Ground-state bootstrap of a double well coupled to three harmonic modes

On the whole of ℝ⁴, with ħ = 1, H = ½(p_x² + p_y² + p_z² + p_w²) + V and
  V = (x² − 2)² + 3y² + 0.5x²y² + 0.5(z − y)² + w² + 3x²w².
Bound the ground energy E₀ on both sides.

Bounds, including derived ones, are rounded outwards (lower ones down, upper ones up). Widths and growth factors come from the printed numbers.

Expanded, V = x⁴ + 0.5x²y² + 3x²w² − 4x² + 3.5y² − yz + 0.5z² + w² + 4. The ground state is invariant under w → −w, x → −x and (y, z) → (−y, −z). The partial derivatives of V are
  V_x = 4x³ + xy² + 6xw² − 8x
  V_y = x²y + 7y − z
  V_z = −y + z
  V_w = 6x²w + 2w
Stationarity, ⟨[H, O]⟩ = 0, gives
  O = xp_x: ⟨p_x²⟩ = 4⟨x⁴⟩ + ⟨x²y²⟩ + 6⟨x²w²⟩ − 8⟨x²⟩
  O = yp_y: ⟨p_y²⟩ = ⟨x²y²⟩ + 7⟨y²⟩ − ⟨yz⟩
  O = zp_z: ⟨p_z²⟩ = −⟨yz⟩ + ⟨z²⟩
  O = wp_w: ⟨p_w²⟩ = 6⟨x²w²⟩ + 2⟨w²⟩
  O = yp_z − zp_y: −⟨x²yz⟩ − ⟨y²⟩ − 6⟨yz⟩ + ⟨z²⟩ = 0
So E₀ = ⟨ε⟩, with ε = 3x⁴ + 1.5x²y² + 9x²w² − 8x² + 7y² − 2yz + z² + 2w² + 4.

Every state has ⟨O†O⟩ ≥ 0, and the ground state also has ⟨O†[H, O]⟩ ≥ 0, as O cannot lower its energy. For O = ∂_x + W, with a polynomial W, these are ⟨P⟩ ≥ 0 and ⟨N⟩ ≥ 0, where
  P = xV_x + W² − W_x, N = ½V_xx − 2WV_x + 0.5|∇W|², and likewise in the other variables.

From below:
  O = ∂_x + 0.2x: P₁ = 4x⁴ + x²y² + 6x²w² − 7.96x² − 0.2
  O = ∂_y + 2.6y − 0.3z: P₂ = x²y² + 13.76y² − 2.56yz + 0.09z² − 2.6
  O = ∂_z − 0.3y + 0.9z: P₃ = 0.09y² − 1.54yz + 1.81z² − 0.9
  O = ∂_w + 1.4w: P₄ = 6x²w² + 3.96w² − 1.4
  ε − 0.5P₁ − 0.5P₂ − 0.5P₃ − 0.5P₄ = x⁴ + 0.5x²y² + 3x²w² − 4.02x² + 0.075y² + 0.05yz + 0.05z² + 0.02w² + 6.55
This equals 2.4 + 0.5x²y² + 0.02w² + 3x²w² + Σ vᵀGv, where the positive pivots of G's Gaussian elimination show that it is a sum of squares:
  v = (x², 1), G = [1, −2.01; −2.01, 4.15], pivots ≈ 1.0, 0.11
  v = (z, y), G = [0.05, 0.025; 0.025, 0.075], pivots ≈ 0.050, 0.063
Hence E₀ ≥ 2.4.

From above:
  O = ∂_x + 2x: N₅ = −16x⁴ − 4x²y² − 24x²w² + 38x² + 0.5y² + 3w² − 2
  O = ∂_y + 2.8y: N₆ = −5.6x²y² + 0.5x² − 39.2y² + 5.6yz + 7.42
  O = ∂_z + z: N₇ = 2yz − 2z² + 1
  O = ∂_w + 2.5w: N₈ = −30x²w² + 3x² − 10w² + 4.125
  −ε − 0.188N₅ − 0.182N₆ − 0.505N₇ − 0.257N₈ = 0.008x⁴ + 0.2712x²y² + 3.222x²w² − 0.006x² + 0.0404y² − 0.0292yz + 0.01z² + 0.006w² − 6.539565
This equals −6.6 + 0.2712x²y² + 0.006w² + 3.222x²w² + Σ vᵀGv:
  v = (x², 1), G = [0.008, −0.003; −0.003, 0.060435], pivots ≈ 0.0080, 0.059
  v = (z, y), G = [0.01, −0.0146; −0.0146, 0.0404], pivots ≈ 0.010, 0.019
Hence E₀ ≤ 6.6.

Give weight 1 to x, y and w and weight 2 to z and each momentum. Both conditions, for all O up to a total weight, and stationarity, for products of two such O, form a semidefinite program in the moments. Its least and greatest ⟨H⟩ bound E₀, and its duals are checked exactly. The width between the bounds is relative to the zero-point energy, E₀ − min V ≈ 5.32.

constraints | free moments | lower | upper | width | seconds
⟨V⟩ with position moments only | 11 | 0 | none | — | 0.1
weight 2, without ⟨O†[H, O]⟩ ≥ 0 | 11 | 2.56 | none | — | 0.1
weight 2 (15 operators) | 11 | 2.56 | 6.49 | 0.74 | 0.2
weight 3 (40 operators) | 37 | 5.13 | 6.01 | 0.17 | 0.5
weight 4 (100 operators) | 87 | 5.3109 | 5.45 | 0.026 | 3
weight 5 (216 operators) | 212 | 5.31569 | 5.3246 | 0.0017 | 47

Trial states give E₀ ≤ 5.388 (Hartree product) and E₀ ≤ 5.31586 (26 oscillator states a variable). The bootstrap's upper bound passes the first at weight 5.

With constraints left out at weight 4, each bound's distance from the opposite end of the best interval, [5.31569, 5.31586], grows by the factor in brackets:

restriction | lower | upper
no product of two momenta | 5.271 (×9.0) | 5.56 (×1.8)
no O above weight 2 mixes variables | 5.18 (×27) | 5.81 (×3.7)
no O of weight 4 acts on y | 5.303 (×2.6) | 5.51 (×1.4)
no O of weight 4 acts on z | 5.3097 (×1.2) | 5.48 (×1.2)
no O of weight 4 acts on w | 5.284 (×6.4) | 5.66 (×2.6)

The same constraints bound other means. The further columns are uncertified.

mean of | certified at weight 4 | a loose optimum at weight 2, without ⟨O†[H, O]⟩ ≥ 0 | Hartree product state
x² | [1.16, 1.40] | 2.015 | 1.25
y² | [0.1780, 0.1810] | 0.20 | 0.17
z² | [0.53077, 0.53177] | 0.54 | 0.50
w² | [0.166, 0.188] | 0.35 | 0.16
x²y² | [0.202, 0.243] | 0 within 10⁻⁴ | 0.22
z²w² | [0.088, 0.100] | not fixed | 0.081
y²w² | [0.0298, 0.0344] | not fixed | 0.028
x⁴ | [2.22, 2.79] | 4.062 | 2.41
p_x² | [0.86, 1.44] | 0.12 | 1.03

The loose optimum has ⟨x⁴⟩/⟨x²⟩² = 1.00, as if |x| took a single value, while the true ratio is in [1.13, 2.08]. O = x − 0.13x³ − 0.01xy² − 0.03xw² has zero mean, ⟨O[H, O]⟩ ≤ 0.2125 and ⟨O²⟩ ≥ 0.6604, so E₁ − E₀ ≤ 0.322 (diagonalization gives 0.227). The harmonic approximation min V + ½Σω, with min V ≈ 0 and ω ≈ 0.94, 3.02, 3.74, 4.00, gives 5.85, which is provably too high.